Raising a lower bound a few operators at a time: 6 electrons in 6 orbitals of the anion [N-]=C=S with its C–S bond stretched to 4.20 Å

The anion CNS⁻ (SMILES [N-]=C=S), with its C–S bond stretched from 1.62 to 4.20 Å. It lies along z. Bond lengths in Å: N–C 1.16. We keep 6 electrons in 6 localized RHF/def2-SVP orbitals, and freeze the other 24. Filled in the mean field: 1 = σ(N–C), 2 = sp(C), 3 = πx(N–C). Empty: 4 = pz(S), 5 = πx*(N–C), 6 = σ*(N–C).

Let a_p and b_p remove an up and a down electron from orbital p, and E_pq = a_p†a_q + b_p†b_q. Then H = Σ h_pq E_pq + ½ Σ (pq|rs) (E_pq E_rs − δ_qr E_ps) is defined by these rounded integrals, with h_pq = h_qp and (pq|rs) = (qp|rs) = (rs|pq). Any others are set to zero. That can drop small repulsion integrals, apart from their mean field, which we add to h. With that and the rounding, this H is only a model of the active space. Energies are in millihartree.
h11 = −3666, h22 = −2350, h33 = −2535, h44 = −687, h55 = −2251, h66 = −1884, h12 = −10, h14 = −42, h16 = −11, h24 = 156, h26 = 107, h35 = 46, h46 = −11
(11|11) = 866, (11|22) = 414, (11|33) = 596, (11|44) = 116, (11|55) = 574, (11|66) = 747, (22|22) = 592, (22|33) = 373, (22|44) = 155, (22|55) = 453, (22|66) = 454, (33|33) = 523, (33|44) = 114, (33|55) = 512, (33|66) = 553, (44|44) = 474, (44|55) = 123, (44|66) = 122, (55|55) = 550, (55|66) = 570, (66|66) = 710
(12|12) = 11, (13|13) = 85, (15|15) = 28, (16|16) = 146, (23|23) = 24, (24|24) = 7, (25|25) = 58, (26|26) = 34, (35|35) = 143, (36|36) = 33, (56|56) = 46
(11|12) = −45, (11|14) = 17, (11|16) = 62, (11|24) = −31, (11|26) = −60, (11|35) = 46, (11|46) = 5, (22|12) = 9, (22|14) = 4, (22|16) = −68, (22|24) = −44, (22|26) = 50, (22|35) = −109, (22|46) = −7, (33|12) = −17, (33|14) = 9, (33|16) = 44, (33|24) = −26, (33|26) = −39, (33|35) = 54, (44|14) = −5, (44|16) = −8, (44|24) = 25, (44|26) = 11, (44|35) = −15, (55|12) = −9, (55|14) = 8, (55|16) = 10, (55|24) = −33, (55|26) = −22, (55|35) = 6, (66|12) = −31, (66|14) = 13, (66|16) = 39, (66|24) = −34, (66|26) = −38, (66|35) = 24
(12|16) = −26, (12|35) = −24, (13|15) = 9, (13|23) = 13, (13|25) = −33, (13|36) = 6, (13|56) = 55, (15|23) = −14, (15|25) = 12, (15|36) = 29, (16|24) = 6, (16|26) = −25, (16|35) = 109, (16|46) = 5, (23|25) = −35, (23|36) = −14, (23|56) = 11, (24|26) = −4, (24|35) = 10, (25|36) = 11, (25|45) = −6, (25|56) = −25, (26|35) = −25, (26|46) = −4, (35|46) = 4

E₀ is the lowest energy of this finite-basis H for 6 electrons with total spin 0. ⟨H⟩ is linear in the moments γ_pq = ⟨E_pq⟩ and Γ(pq|rs) = ⟨E_pq E_rs⟩ − δ_qr γ_ps, the spin-free one- and two-electron reduced density matrices (RDMs). As H is real, we can take the state to be real, with γ_pq = γ_qp and Γ(pq|rs) = Γ(rs|pq) = Γ(qp|sr). Minimizing ⟨H⟩ over all values of the moments that meet a chosen set of necessary conditions is a semidefinite program, and gives a lower bound (the variational 2-RDM method, or bootstrap).

Our operators are the excitations E_pq, the triplet excitations M_pq = √6 b_p†a_q, the singlet pairs S_pq = b_q a_p + b_p a_q, the triplet pairs T_pq = √6 a_q a_p, the hole pairs S† and T†, and c_p = √2 a_p and c†. The square roots only clear fractions. Averaging a state over all directions of its spin leaves γ and Γ unchanged, so we always do so, for trial states too. Then γ and Γ determine the averages of our operators' products. Normal ordering gives
⟨E_pq†E_rs⟩ = δ_pr γ_qs + Γ(qp|rs)
⟨M_pq†M_rs⟩ = 3δ_pr γ_qs − Γ(qp|rs) − 2Γ(qs|rp)
⟨S_pq†S_rs⟩ = Γ(pr|qs) + Γ(ps|qr)
⟨T_pq†T_rs⟩ = Γ(pr|qs) − Γ(ps|qr)
For holes, add 2δ_pq w_rs + 2δ_rs w_pq − δ_ps w_rq − δ_rq w_ps to each Γ(pq|rs), where w = δ − γ.

The N-representability conditions that we impose are:
- Sum rules, two for the number of electrons and one for the total spin: Σ γ_pp = 6, Σ_r Γ(pq|rr) = 5γ_pq and Σ_r Γ(pr|rq) = −γ_pq.
- Box bounds: 0 ≤ γ_pp ≤ 2, 0 ≤ Γ(pp|qq) ≤ 4, and any other γ is within ±1 and Γ within ±2.
- ⟨A†A⟩ ≥ 0 for each single operator A above.
- The square O†O has ⟨O†O⟩ ≥ 0 for every real combination O of the operators in a chosen basis, so that their moment matrix ⟨A†B⟩ is positive semidefinite. It has a block for each type of operator, and the constant 1 counts as type E. Complete blocks give the P (S, T), Q (S†, T†) and G (E, M) conditions.

This H is small enough to diagonalize, so we do that first. To make a trial state, we take the main kets of the exact lowest state, and optimize and round their amplitudes. This trial state, which we don't normalize, gives an upper bound. In its kets, pq creates the singlet pair a_p†b_q† + a_q†b_p†, and pp creates a_p†b_p†.
ψ = 200|11 22 33⟩ − 29|11 22 55⟩ − 9|11 33 55⟩ − 8|22 33 66⟩ − 5|16 22 35⟩ + 4|11 24 33⟩ + 4|13 22 56⟩ − 3|11 22 35⟩ − 3|11 22 66⟩ − 3|11 24 35⟩ + 3|11 26 35⟩ − 2|11 33 66⟩ − 2|12 33 66⟩ − 2|22 33 55⟩ + 2|22 55 66⟩
Its energy is U ≈ −9876.250, and its correlation energy, counted from its first ket, is 47. The orbitals hold 1.99, 1.99, 1.95, 0.00, 0.05 and 0.01 electrons, each rounded separately. By the gap we mean U minus the lower bound, and by a gain or loss a rise or fall of the lower bound. We also solve with complete blocks beforehand, and use that bound and E₀ to judge our progress and decide when to stop.

We start from 73 operators, and add 15 by a quick search that, after each solve, takes the candidate with the highest estimated gain per operator. That gives this basis:
Block E: all but E12, E14, E21, E22, E23, E25, E26, E32, E34, E41, E42, E43, E45, E52, E54, E62 and E64
Block M: all but M14, M21, M22, M24, M34, M43, M44, M45, M52, M54, M62 and M64
Block S: S11, S13, S15, S16, S33, S35, S36, S55, S56, S66
Block S†: all but S14†, S23†, S25†, S34†, S44†, S45† and S46†
Block T: T13, T15, T16, T35, T36, T56
Block T†: T13†, T15†, T16†, T35†, T36†, T56†
Block c: all but c2 and c4
Block c†: all but c2† and c4†
The bound is then −10054.2.

At each step we look for single operators or small groups that would rule out the current minimizer, and shortlist them, mainly by cheap estimates that use ψ. We try each candidate by solving again, and keep the one that raises the bound most per operator. Those that we show or work through are picked afterwards: the winner, and a sample that favours large gains and violations. Choices are made before rounding, and ties or very near ties are broken arbitrarily. Gains, losses and computed bounds follow from the rounded gaps, so a very small gain or loss shows as zero. Moments, matrix entries, weights and other diagnostics are each rounded from unrounded values, so they can disagree in the last digits, or show as zero when small. Numbers are computed in floating point unless they are called proved. Proved bounds are rounded outwards, and the windows between them come from the printed numbers, as do percentages. By the minimizer we mean the optimal moments, taken near their analytic centre if they aren't unique.

The dual solution is a certificate: it writes ⟨H⟩ as the bound plus nonnegative terms, such as weighted squares. A term's slack is its value in ψ, so the slacks add up to the gap and show where the bound, or ψ, falls short. In a tight certificate, an operator's square can therefore have a large weight only if the operator nearly annihilates ψ. A certificate's split into squares isn't unique, so squares that we quote in different places can come from different splits.

Step 1. The gap is 177.9. We try 30 candidates.
As a check, we then solve for each operator not yet in block E, with these gains: E12 → 10.3; E14 → 22.6; E21 → 9.1; E22 → 0.0; E23 → 7.1; E25 → 19.2; E26 → 66.7; E32 → 13.2; E34 → 0.1; E41 → 15.7; E42 → 30.6; E43 → 2.2; E45 → 1.3; E52 → 34.8; E54 → 0.2; E62 → 51.3; E64 → 2.0.
And for each not yet in block M: M14 → 5.3; M21 → 12.4; M22 → 28.8; M24 → 16.5; M34 → 9.6; M43 → 11.5; M44 → 28.8; M45 → 2.5; M52 → 31.2; M54 → 0.9; M62 → 10.8; M64 → 3.0.
And for each not yet in block S: S12 → 0.3; S14 → 0.1; S22 → 10.8; S23 → 2.4; S24 → 2.6; S25 → 5.4; S26 → 0.7; S34 → 1.4; S44 → 0.0; S45 → 1.2; S46 → 0.0.
The best of these is also the best of our candidates. We keep E26, which moves an electron from σ*(N–C) to sp(C). Since E26 puts an electron into the nearly full sp(C), it nearly annihilates ψ, and its square averages to only 0.0021 there. The new certificate has E26 in the square of E16 − 0.83 E26 + 0.52 E11 − 1.93 + …, with weight 126, and its cross terms with E26 supply −108 of the coefficient −120 of Γ(11|26) in ⟨H⟩.

Step 2. The gap is 111.2. We try 29 candidates, and show 11.
(a) The minimizer has Γ(23|52) = 1.02 (0.03 in ψ; coefficient −70 in ⟨H⟩, counting every term with this moment) and Γ(12|24) = −1.70 (0.00 in ψ; coefficient 0 in ⟨H⟩). For A = M22, B = M35 and C = M41,
⟨A†A⟩ = 3γ22 − 3Γ(22|22) = 1.12
⟨A†B⟩ = −Γ(22|35) − 2Γ(23|52) = −2.03, ⟨B†B⟩ = 3γ55 − 2Γ(33|55) − Γ(35|53) = 0.43
⟨A†C⟩ = −2Γ(12|24) − Γ(14|22) = 2.33, ⟨B†C⟩ = −Γ(14|35) − 2Γ(15|34) = 0.83, ⟨C†C⟩ = 3γ11 − 2Γ(11|44) − Γ(14|41) = 3.66
So O = A + B − 0.5C has ⟨O†O⟩ = −4.8, against 1.6 in ψ.
Adding M22 gains 32.9.
(b) The minimizer has Γ(26|26) = −0.55 (−0.02 in ψ; coefficient 34 in ⟨H⟩), Γ(22|22) = 0.96 (1.99 in ψ) and Γ(66|66) = 0.02. For O = S66 + 0.5 S22,
⟨O†O⟩ = 2Γ(66|66) + 0.5Γ(22|22) + 2Γ(26|26) = 0.04 + 0.48 − 1.10 = −0.58, against 1.0 in ψ.
Adding S22 gains 10.6.
(c) The minimizer has Γ(34|45) = −0.99 (0.00 in ψ; coefficient 0 in ⟨H⟩) and Γ(14|44) = 0.64 (0.00 in ψ; coefficient −10 in ⟨H⟩). For A = M35, B = M44 and C = M41,
⟨A†A⟩ = 3γ55 − 2Γ(33|55) − Γ(35|53) = 0.43
⟨A†B⟩ = −2Γ(34|45) − Γ(35|44) = 1.97, ⟨B†B⟩ = 3γ44 − 3Γ(44|44) = 2.18
⟨A†C⟩ = −Γ(14|35) − 2Γ(15|34) = 0.83, ⟨B†C⟩ = 3γ14 − 3Γ(14|44) = −3.37, ⟨C†C⟩ = 3γ11 − 2Γ(11|44) − Γ(14|41) = 3.66
So O = A − B − 0.7C has ⟨O†O⟩ = −5.4, against 3.1 in ψ.
Adding M44 gains 32.9.
Gains from other candidates: E42 → 29.9; E64 → 3.9; M24 → 16.6; M45 → 2.4; S22 and S44 → 24.5; S44† → 13.0; T45 → 1.2; T23† → 5.4.
We keep M22, which flips the spin in sp(C).

In tables, O combines the new operators, and perhaps some already in the basis, so that its square has a negative average at the minimizer.

Step 3. The gap is 78.3. We try 28 candidates, and show 9.
The minimizer has Γ(14|33) = −2 (0.00 in ψ; coefficient 18 in ⟨H⟩), γ11 = 1.97, γ14 = −0.04, γ44 = 0.48, Γ(11|33) = 3.48, Γ(13|31) = −1.73, Γ(13|34) = 0.38, Γ(33|44) = 0.75 and Γ(34|43) = −0.08. For O = M34 − 0.9 M31,
⟨O†O⟩ = [3γ44 − 2Γ(33|44) − Γ(34|43)] + 0.81[3γ11 − 2Γ(11|33) − Γ(13|31)] − 1.8[3γ14 − Γ(13|34) − 2Γ(14|33)] = 0.02 + 0.55 − 6.30 = −5.73, against 0.11 in ψ.
Adding M34 gains 5.0.
Other candidates:
add | O | ⟨O†O⟩ | in ψ | gain
E14 | E14 + 0.8 E33 − 0.5 E11 | −2.8 | 0.37 | 24.1
E21 | E21 + 0.9 E24 | −0.56 | 0.010 | 2.4
E32 | E15 + 0.7 E32 | −0.18 | 0.024 | 2.7
E42 | E24 + 0.7 E42 | −1.4 | 1.0 | 21.9
M21 | M11 + 0.8 M33 + 0.6 M21 + 0.4 M22 − 0.4 M41 | −0.27 | 1.0 | 3.2
M24 | M24 − 0.7 M42 | −6.2 | 2.9 | 17.6
S22, S44 | S44 + 0.7 S22 | −4.1 | 2.0 | 21.9
T34† | T13† − T34† | −4.4 | 0.15 | 2.8
We keep E14, which moves an electron from pz(S) to σ(N–C). Since E14 takes an electron from the nearly empty pz(S), it nearly annihilates ψ, and its square averages to about 0 there. The new certificate has E14 in the square of E14 + 0.57 E66 + 0.12 E33 − 0.86 + …, with weight 45, and its cross terms with E14 supply 10 of the coefficient 18 of Γ(14|33) in ⟨H⟩.

Step 4. The gap is 54.2. We try 25 candidates, and show 9.
Terms with most slack, taking at most one from each block: 7.0(2 + Γ(24|24)) has 14; the square of E16 + 0.66 E35 − 0.64 E26 − 0.53 + … with weight 117 has 11.
The minimizer has Γ(24|24) = −2 (0.00 in ψ; coefficient 7 in ⟨H⟩), γ22 = 1.72, γ44 = 0.36 and Γ(24|42) = 0.11. For O = E24 + 0.7 E42,
⟨O†O⟩ = [γ44 + Γ(24|42)] + 0.49[γ22 + Γ(24|42)] + 1.4Γ(24|24) = 0.47 + 0.90 − 2.80 = −1.43, against 1.0 in ψ.
Adding E42 gains 20.4.
Other candidates:
add | O | ⟨O†O⟩ | in ψ | gain
E62 | E46 + 0.9 E26 + 0.3 E62 | −0.17 | 0.18 | 6.1
M14 | M14 − M35 | −6.1 | 0.12 | 0.8
M24 | M24 − 0.7 M42 | −6.1 | 2.9 | 16.2
M45 | M13 − M45 | −3.1 | 0.17 | 1.5
M62 | M46 + 0.8 M26 − 0.3 M62 | −0.42 | 0.54 | 2.4
S22 | S66 + 0.7 S55 + 0.3 S22 | −0.22 | 0.33 | 5.4
S44† | S22† + 0.8 S44† | −4.5 | 2.6 | 12.1
T12† | T12† − 0.6 T35† | −0.12 | 0.001 | 0.6
We keep E42, which moves an electron from sp(C) to pz(S).

Step 5. The gap is 33.8. We try 29 candidates, and show 13.
Slack in each block or other part of the certificate, leaving out any that rounds to zero: single operators 3.8, E 11.8, M 9.1, S 0.6, S† 8.1, T 0.4.
(a) The minimizer has Γ(26|26) = −0.26 (−0.02 in ψ; coefficient 34 in ⟨H⟩), Γ(26|46) = −0.17 (0.00 in ψ; coefficient −8 in ⟨H⟩), γ22 = 1.85, γ66 = 0.021, Γ(26|62) = 0.003, Γ(26|64) = −0.012 and Γ(46|64) = −0.01. For O = E26 + 0.9 E46 + 0.2 E62,
⟨O†O⟩ = [γ66 + Γ(26|62)] + 0.81[γ66 + Γ(46|64)] + 0.04[γ22 + Γ(26|62)] + 1.8Γ(26|64) + 0.4Γ(26|26) + 0.36Γ(26|46) = 0.024 + 0.009 + 0.074 − 0.022 − 0.104 − 0.061 = −0.080, against 0.083 in ψ.
Adding E62 gains 6.0.
(b) The minimizer has Γ(25|54) = 0.32 (0.00 in ψ; coefficient −12 in ⟨H⟩), Γ(22|44) = 0.22 (0.00 in ψ), γ44 = 0.21, γ55 = 0.07, Γ(24|42) = 0.04, Γ(24|55) = −0.07 and Γ(55|55) = 0.05. For O = M55 + 0.9 M24,
⟨O†O⟩ = [3γ55 − 3Γ(55|55)] + 0.81[3γ44 − 2Γ(22|44) − Γ(24|42)] − 1.8[Γ(24|55) + 2Γ(25|54)] = 0.06 + 0.12 − 1.03 = −0.85, against 0.024 in ψ.
Adding M24 gains 2.9.
(c) The minimizer has Γ(22|55) = 0.05, Γ(25|52) = −0.05, Γ(44|55) = 0.10 and Γ(45|54) = 0.01. For O = T25 + T45,
⟨O†O⟩ = [Γ(22|55) − Γ(25|52)] + [Γ(44|55) − Γ(45|54)] + 2[Γ(24|55) − Γ(25|54)] = 0.10 + 0.09 − 0.78 = −0.59, against 0.15 in ψ.
Adding T25 and T45 gains 2.7, and separately they gain 0.1 and 0.0.
Gains from other candidates: E23 and E32 → 2.3; M52 → 1.0; M62 → 1.7; M64 → 0.2; S22 → 5.2; S14† → 0.2; T23 → 0.5; T25, T34 and T45 → 2.8; T12† → 0.5; T23† and T34† → 2.2.
We keep E62, which moves an electron from sp(C) to σ*(N–C).

Step 6. The gap is 27.80. We try 26 candidates, and show 7.
Terms with most slack: the square of S22† − 0.47 S16† + 0.25 S12† − 0.24 S24† + … with weight 75 has 5; the square of E16 + 0.82 E35 − 0.7 E66 + 0.69 + … with weight 82 has 4.1.
(a) The minimizer has Γ(11|22) = 3.71 (3.97 in ψ) and Γ(15|23) = −0.09 (0.00 in ψ; coefficient −28 in ⟨H⟩). For A = T12† and B = T35†,
⟨A†A⟩ = 6 − 3γ11 − 3γ22 + Γ(11|22) − Γ(12|21) = 0.04
⟨A†B⟩ = Γ(13|25) − Γ(15|23) = 0.17, ⟨B†B⟩ = 6 − 3γ33 − 3γ55 + Γ(33|55) − Γ(35|53) = 0.17
So O = A − 0.7B has ⟨O†O⟩ = −0.11, against 0.002 in ψ.
Adding T12† gains 0.42.
(b) The minimizer has Γ(25|25) = −0.32 (−0.09 in ψ; coefficient 58 in ⟨H⟩), Γ(22|22) = 1.81, Γ(23|23) = 0.04, Γ(33|33) = 1.82, Γ(35|35) = −0.29 and Γ(55|55) = 0.046. For O = S55 + 0.2 S22 + 0.2 S33,
⟨O†O⟩ = 2Γ(55|55) + 0.08Γ(22|22) + 0.08Γ(33|33) + 0.8Γ(25|25) + 0.8Γ(35|35) + 0.16Γ(23|23) = 0.092 + 0.145 + 0.146 − 0.256 − 0.232 + 0.006 = −0.099, against 0.11 in ψ.
Adding S22 gains 3.63.
Gains from other candidates: E52 → 2.19; M14 → 0.31; M24 → 2.94; M62 → 1.06; S23 → 0.33.
We keep S22, which takes a singlet pair from sp(C).

Step 7. The gap is 24.17. We try 29 candidates, and show 11.
Slack by part: single operators 1.0, E 8.9, M 9.6, S 1.0, S† 3.0, T 0.6, T† 0.1.
(a) The minimizer has Γ(23|54) = −0.44 (0.00 in ψ; coefficient 0 in ⟨H⟩), γ44 = 0.18, γ55 = 0.08, Γ(22|44) = 0.21, Γ(24|42) = 0.07, Γ(24|53) = 0.01, Γ(33|55) = 0.01 and Γ(35|53) = 0.00. For O = M24 − 0.9 M35,
⟨O†O⟩ = [3γ44 − 2Γ(22|44) − Γ(24|42)] + 0.81[3γ55 − 2Γ(33|55) − Γ(35|53)] + 1.8[2Γ(23|54) + Γ(24|53)] = 0.05 + 0.18 − 1.57 = −1.34, against 0.10 in ψ.
Adding M24 gains 3.81.
(b) The minimizer has Γ(22|55) = 0.044 (0.10 in ψ), Γ(26|53) = −0.025 (−0.010 in ψ; coefficient −50 in ⟨H⟩), Γ(23|56) = −0.003, Γ(25|52) = −0.044, Γ(33|66) = 0.025 and Γ(36|63) = −0.016. For O = S25 + 0.8 S36,
⟨O†O⟩ = [Γ(22|55) + Γ(25|52)] + 0.64[Γ(33|66) + Γ(36|63)] + 1.6[Γ(23|56) + Γ(26|53)] = 0.000 + 0.006 − 0.045 = −0.039, against 0.044 in ψ.
Adding S25 gains 1.65.
(c) The minimizer has Γ(25|36) = −0.26 (−0.03 in ψ; coefficient 22 in ⟨H⟩), γ22 = 1.87 and γ66 = 0.019. For O = E36 + 0.1 E52,
⟨O†O⟩ = [γ66 + Γ(36|63)] + 0.01[γ22 + Γ(25|52)] + 0.2Γ(25|36) = 0.003 + 0.018 − 0.052 = −0.031, against 0.015 in ψ.
Adding E52 gains 2.14.
Gains from other candidates: E54 → 0.04; M14 → 0.34; M45 → 0.61; S24 → 1.37; S34 → 0.11; T25, T34 and T45 → 1.68; T26 → 0.68; T12† → 0.59.
We keep M24, which moves an electron from pz(S) to sp(C) and flips its spin.

Step 8. The gap is 20.36. We try 24 candidates.
The off-diagonal moments that lower the minimizer's energy most, relative to ψ, are Γ(24|33) = 0.41 (0.08 in ψ; coefficient −52 in ⟨H⟩), Γ(11|24) = 0.31 (0.08 in ψ; coefficient −62 in ⟨H⟩), Γ(22|24) = 0.19 (0.04 in ψ; coefficient −88 in ⟨H⟩) and Γ(16|16) = −0.13 (−0.08 in ψ; coefficient 146 in ⟨H⟩).
As a check, we then solve for each operator not yet in block E, with these gains: E12 → 0.97; E21 → 0.53; E22 → 0.00; E23 → 1.13; E25 → 1.57; E32 → 1.45; E34 → 0.01; E41 → 0.02; E43 → 0.03; E45 → 0.03; E52 → 1.53; E54 → 0.05; E64 → 0.59.
And for each not yet in block M: M14 → 0.32; M21 → 0.67; M34 → 0.15; M43 → 0.12; M44 → 0.00; M45 → 0.06; M52 → 0.33; M54 → 0.15; M62 → 0.61; M64 → 0.31.
And for each not yet in block S: S12 → 0.04; S14 → 0.09; S23 → 0.41; S24 → 1.44; S25 → 0.96; S26 → 0.58; S34 → 0.02; S44 → 0.69; S45 → 0.05; S46 → 0.02.
And for each not yet in block T: T12 → 0.05; T14 → 0.01; T23 → 0.06; T24 → 0.00; T25 → 0.02; T26 → 0.36; T34 → 0.05; T45 → 0.00; T46 → 0.03.
The best of these is also the best of our candidates. We keep E25, which moves an electron from πx*(N–C) to sp(C). The new certificate has E25 in the square of E56 + 0.5 E36 + 0.43 E13 − 0.4 E25 + 0.39 E31 + …, with weight 76, and its cross terms with E25 supply −24 of the coefficient −66 of Γ(13|25) in ⟨H⟩.

Step 9. The gap is 18.79. We try 24 candidates, and show 12.
(a) The minimizer has Γ(15|32) = 0.046 (0.00 in ψ; coefficient −28 in ⟨H⟩), γ33 = 1.89 (1.95 in ψ), γ55 = 0.072, Γ(15|51) = −0.071 and Γ(23|32) = −1.86. For O = E15 − 0.7 E23,
⟨O†O⟩ = [γ55 + Γ(15|51)] + 0.49[γ33 + Γ(23|32)] − 1.4Γ(15|32) = 0.001 + 0.015 − 0.064 = −0.048, against 0.0033 in ψ.
Adding E23 gains 1.34.
(b) The minimizer has Γ(25|36) = −0.22 (−0.03 in ψ; coefficient 22 in ⟨H⟩). For A = T56, B = T23 and C = T13,
⟨A†A⟩ = Γ(55|66) − Γ(56|65) = 0.015
⟨A†B⟩ = Γ(25|36) − Γ(26|35) = −0.322, ⟨B†B⟩ = Γ(22|33) − Γ(23|32) = 5.53
⟨A†C⟩ = Γ(15|36) − Γ(16|35) = 0.16, ⟨B†C⟩ = Γ(12|33) − Γ(13|32) = 0.07, ⟨C†C⟩ = Γ(11|33) − Γ(13|31) = 5.63
So O = A + 0.06B − 0.03C has ⟨O†O⟩ = −0.0085, against 0.013 in ψ.
Adding T23 gains 0.19.
(c) The minimizer has Γ(25|36) = −0.22 (−0.03 in ψ; coefficient 22 in ⟨H⟩), γ22 = 1.88, γ66 = 0.017, Γ(25|52) = −0.01 and Γ(36|63) = −0.015. For O = E36 + 0.1 E52,
⟨O†O⟩ = [γ66 + Γ(36|63)] + 0.01[γ22 + Γ(25|52)] + 0.2Γ(25|36) = 0.002 + 0.019 − 0.044 = −0.023, against 0.015 in ψ.
Adding E52 gains 1.62.
Gains from other candidates: E45 → 0.27; E64 → 0.71; M14 → 0.36; M21 → 0.54; M45 → 0.16; M52 → 0.25; M62 → 0.57; M64 → 0.40; S25 → 1.17.
We keep E52, which moves an electron from sp(C) to πx*(N–C). The new certificate has E52 in the square of E36 − 0.49 E56 + 0.44 E15 + 0.06 E52 + …, with weight 116, and its cross terms with E52 supply 13 of the coefficient 22 of Γ(25|36) in ⟨H⟩.

Step 10. The gap is 17.17. We try 24 candidates, and show 8.
Terms with most slack: the square of E16 + 0.83 E35 + 0.43 E44 − 1.05 + … with weight 142 has 3.4; the square of S22† − 0.47 S24† − 0.35 S16† + 0.24 S12† + … with weight 49 has 1.8.
add | O | ⟨O†O⟩ | in ψ | gain
E23 | E15 − 0.9 E23 | −0.12 | 0.005 | 1.55
M14 | M14 + 0.8 M35 | −0.68 | 0.080 | 0.15
M21 | M35 + 0.9 M11 + 0.5 M21 + 0.4 M22 − 0.14 M53 | −0.047 | 0.018 | 0.80
M45 | M13 + M45 | −0.50 | 0.17 | 0.13
S24 | S55 − 0.9 S24 + 0.2 S22 | −0.28 | 0.16 | 1.16
S25 | S25 − 0.9 S56 − 0.1 S13 | −0.021 | 0.053 | 0.57
T25 | T25 − 0.9 T36 | −0.041 | 0.14 | 0.73
T34† | T15† − T34† | −0.49 | 0.17 | 0.00
We keep E23, which moves an electron from πx(N–C) to sp(C).

Step 11. The gap is 15.62. We try 24 candidates, and show 8.
Slack by part: E 8.0, M 3.3, S 1.4, S† 2.1, T 0.7, T† 0.1.
(a) The minimizer has Γ(25|45) = 0.13 (0.00 in ψ; coefficient −12 in ⟨H⟩), Γ(22|22) = 1.85, Γ(22|24) = 0.20, Γ(22|44) = 0.13, Γ(24|42) = 0.04, Γ(25|25) = −0.18 and Γ(55|55) = 0.06. For O = S55 − 0.9 S24 + 0.2 S22,
⟨O†O⟩ = 2Γ(55|55) + 0.81[Γ(22|44) + Γ(24|42)] + 0.08Γ(22|22) − 3.6Γ(25|45) + 0.8Γ(25|25) − 0.72Γ(22|24) = 0.12 + 0.14 + 0.15 − 0.47 − 0.14 − 0.14 = −0.34, against 0.16 in ψ.
Adding S24 gains 1.21.
(b) The minimizer has Γ(13|54) = −0.53 (0.00 in ψ; coefficient 0 in ⟨H⟩), γ33 = 1.90, γ55 = 0.07, Γ(11|33) = 3.78, Γ(13|31) = −1.88, Γ(14|53) = 0.00, Γ(44|55) = 0.12 and Γ(45|54) = −0.05. For O = M13 − M45,
⟨O†O⟩ = [3γ33 − 2Γ(11|33) − Γ(13|31)] + [3γ55 − 2Γ(44|55) − Γ(45|54)] + 2[Γ(13|54) + 2Γ(14|53)] = 0.02 + 0.02 − 1.06 = −1.02, against 0.17 in ψ.
Adding M45 gains 0.04. The new minimizer satisfies this square mainly by moving Γ(13|54) from −0.53 to 0.01.
(c) The minimizer has γ22 = 1.90 (1.99 in ψ) and Γ(44|55) = 0.12 (0.00 in ψ). For A = E12, B = E44 and C = E55,
⟨A†A⟩ = γ22 + Γ(12|21) = 0.002
⟨A†B⟩ = Γ(12|44) = 0.021, ⟨B†B⟩ = γ44 + Γ(44|44) = 0.131
⟨A†C⟩ = Γ(12|55) = 0.007, ⟨B†C⟩ = Γ(44|55) = 0.123, ⟨C†C⟩ = γ55 + Γ(55|55) = 0.132
So O = A − 0.5B + 0.4C has ⟨O†O⟩ = −0.0087, against 0.027 in ψ.
Adding E12 gains 1.42.
Gains from other candidates: E64 → 0.55; M21 → 0.53; M54 → 0.28; S25 → 0.34; T26 → 0.87.
We keep E12, which moves an electron from sp(C) to σ(N–C).

Step 12. The gap is 14.20. We try 24 candidates, and show 9.
(a) The minimizer has Γ(22|55) = 0.02 (0.10 in ψ) and Γ(25|52) = −0.015 (−0.048 in ψ; coefficient 58 in ⟨H⟩). For A = T36, B = T25 and C = T15,
⟨A†A⟩ = Γ(33|66) − Γ(36|63) = 0.024
⟨A†B⟩ = Γ(23|56) − Γ(26|53) = 0.039, ⟨B†B⟩ = Γ(22|55) − Γ(25|52) = 0.033
⟨A†C⟩ = Γ(13|56) − Γ(16|53) = −0.060, ⟨B†C⟩ = Γ(12|55) − Γ(15|52) = 0.02, ⟨C†C⟩ = Γ(11|55) − Γ(15|51) = 0.19
So O = A − 0.8B + 0.3C has ⟨O†O⟩ = −0.046, against 0.074 in ψ.
Adding T25 gains 0.48.
(b) The minimizer has Γ(25|45) = 0.115 (0.00 in ψ; coefficient −12 in ⟨H⟩), Γ(22|22) = 1.85, Γ(22|24) = 0.19, Γ(22|44) = 0.11, Γ(24|42) = 0.04, Γ(25|25) = −0.18 and Γ(55|55) = 0.06. For O = S24 − S55 − 0.2 S22,
⟨O†O⟩ = [Γ(22|44) + Γ(24|42)] + 2Γ(55|55) + 0.08Γ(22|22) − 4Γ(25|45) − 0.8Γ(22|24) + 0.8Γ(25|25) = 0.15 + 0.12 + 0.15 − 0.46 − 0.15 − 0.14 = −0.33, against 0.16 in ψ.
Adding S24 gains 1.00.
Gains from other candidates: E32 → 0.52; E64 → 0.66; M21 → 0.21; M54 → 0.26; M64 → 0.39; S34 → 0.14; T34 → 0.19.
We keep S24, which takes a singlet pair from sp(C) and pz(S). The new certificate has S24 in the square of S35 + 0.69 S55 + 0.48 S66 − 0.3 S24 + …, with weight 11, and its cross terms with S24 supply −9.2 of the coefficient −12 of Γ(25|45) in ⟨H⟩.

Step 13. The gap is 13.20. We try 29 candidates, and show 9.
(a) The minimizer has Γ(24|44) = −0.042 (0.00 in ψ; coefficient 50 in ⟨H⟩), Γ(22|44) = 0.08, Γ(24|42) = 0.04 and Γ(44|44) = 0. For O = S44 + 0.5 S24,
⟨O†O⟩ = 2Γ(44|44) + 0.25[Γ(22|44) + Γ(24|42)] + 2Γ(24|44) = 0.000 + 0.030 − 0.084 = −0.054, against 0.0008 in ψ.
Adding S44 gains 2.83.
(b) The minimizer has Γ(22|33) = 3.77 (3.89 in ψ) and Γ(22|55) = 0.04 (0.10 in ψ). For A = S25† and B = S23†,
⟨A†A⟩ = 2 − γ22 − γ55 + Γ(22|55) + Γ(25|52) = 0.022
⟨A†B⟩ = −γ35 + Γ(22|35) + Γ(23|52) = 0.034, ⟨B†B⟩ = 2 − γ22 − γ33 + Γ(22|33) + Γ(23|32) = 0.026
So O = A − 0.9B has ⟨O†O⟩ = −0.018, against 0.0017 in ψ.
Adding S23† and S25† gains 0.66, and separately they gain 0.12 and 0.02.
(c) The minimizer has γ22 = 1.92 (1.99 in ψ) and Γ(23|56) = 0.015 (0.006 in ψ; coefficient 22 in ⟨H⟩). For A = E56, B = E32 and C = E31,
⟨A†A⟩ = γ66 + Γ(56|65) = 0.013
⟨A†B⟩ = Γ(23|56) = 0.015, ⟨B†B⟩ = γ22 + Γ(23|32) = 0.023
⟨A†C⟩ = Γ(13|56) = −0.031, ⟨B†C⟩ = γ12 + Γ(13|32) = 0.006, ⟨C†C⟩ = γ11 + Γ(13|31) = 0.084
So O = A − 0.6B + 0.4C has ⟨O†O⟩ = −0.011, against 0.013 in ψ.
Adding E32 gains 0.57.
Gains from other candidates: M64 → 0.37; S14 → 0.27; S34 → 0.14; S23† and S34† → 0.12; T25 → 0.24; T34 → 0.20.
We keep S44, which takes a singlet pair from pz(S).

Steps 14 to 18, showing only what we keep:
step | gap | add | O | ⟨O†O⟩ | in ψ | gain
14 | 10.37 | E64 | E16 + 0.8 E64 | −0.067 | 0.015 | 0.78
15 | 9.59 | E32 | E23 − 0.7 E32 | −0.0084 | 0.012 | 0.56
16 | 9.03 | E43 | E15 − 0.8 E23 − 0.1 E43 | −0.029 | 0.017 | 0.29
17 | 8.74 | E21 | E46 + 0.38 E11 + 0.2 E66 + 0.16 E21 − 0.04 E33 − 0.67 | −0.00059 | 0.011 | 0.29
18 | 8.45 | M52 | M15 + 0.8 M23 + 0.6 M25 + 0.4 M32 − 0.06 M52 − 0.05 M63 | −0.0051 | 0.015 | 0.16

Step 19. The gap is 8.29. We try 24 candidates, and show 4.
Slack by part: E 4.4, M 2.1, S 1.1, S† 0.5, T 0.2.
Gains from some candidates: S25 → 0.13; S25† → 0.08; T24 → 0.00; T26 → 0.03.
A larger group can help where its members can't. So when progress is slow, we may also add many of a block's operators at once, and repeatedly drop those that the certificate needs least. Of the groups along the way that are small enough for one step (never over 14) and keep over 15% of the gain that the pruning starts with, we take the one that gains most per operator. Blocks that are hardly violated or lack fewer than four operators are left out. A dash means that the operators added gain too little to be worth pruning, or that pruning left no such group.
block | lowest eigenvalue if complete | missing operators | gain from all | group left by pruning | its gain | per operator
E | −0.26 | 5 | 0.29 | – | – | –
M | −0.25 | 9 | 0.42 | M14, M34, M43, M45, M62 | 0.33 | 0.066
S | −0.10 | 8 | 0.51 | S12, S25 | 0.22 | 0.11
S† | −0.086 | 7 | 0.60 | S23†, S25† | 0.34 | 0.17
T | −0.40 | 9 | 0.10 | – | – | –
T† | −0.40 | 9 | 0.08 | – | – | –
We keep S23† and S25†.

With 20 operators added, the bound is −9884.20 and the gap is 7.95. We stop here, after trying two more steps and undoing them, because they gain little per operator. The first one's best candidate, S25, would gain only 0.09. Adding many operators at once and pruning them gives no better small group.

Gains from completing one block: E → 0.32; M → 0.46; S → 0.44; S† → 0.26; T → 0.09; T† → 0.09.
Completing every block, which gives all of P, Q and G, would leave a gap of 6.64. Adding the T1 and T2 conditions as well, ⟨O†O + OO†⟩ ≥ 0 for every cubic O, would leave 0.885.

The sum-of-squares certificate for the conditions that we chose, rounded to rational numbers and verified in exact arithmetic, proves E₀ ≥ −9884.20. These are some of its main squares:
weight | operator | slack
593 | E16 + 0.25 E35 + 0.17 E33 − 0.46 + … | 0.6
301 | E11 + 0.96 E66 + 0.41 E33 − 2.8 + … | 0.7
135 | E35 + 0.42 E33 + 0.28 E44 − 0.82 + … | 0.7
95 | M16 − 0.36 M66 − 0.34 M11 + 0.17 M12 + … | 0.3
48 | S22† + 0.38 S33† + 0.37 S12† − 0.34 S35† + … | 0.4
47 | S55 + 0.15 S33 − 0.14 S35 − 0.08 S16 + … | 0.3
The sum E11 + E66 counts the electrons in σ(N–C) and σ*(N–C) together, and that number fluctuates much less than its parts: its variance is 0.0027 in ψ, against 0.013 for E11 alone.
To see why S55 and S33 go together, note that S55|11 22 55⟩ = S33|11 22 33⟩. These kets have amplitudes −29 and 200 in ψ, so they cancel in S55 + 0.14 S33. Its square averages to 0.0086 in ψ, against 0.090 for S55 alone.

With the trial state, we have proved −9884.20 ≤ E₀ ≤ −9876.25, a window of 7.95, or 17% of ψ's correlation energy. Our earlier diagonalization gave E₀ ≈ −9877.10, so the lower bound is off by 7.10 and the upper by 0.85.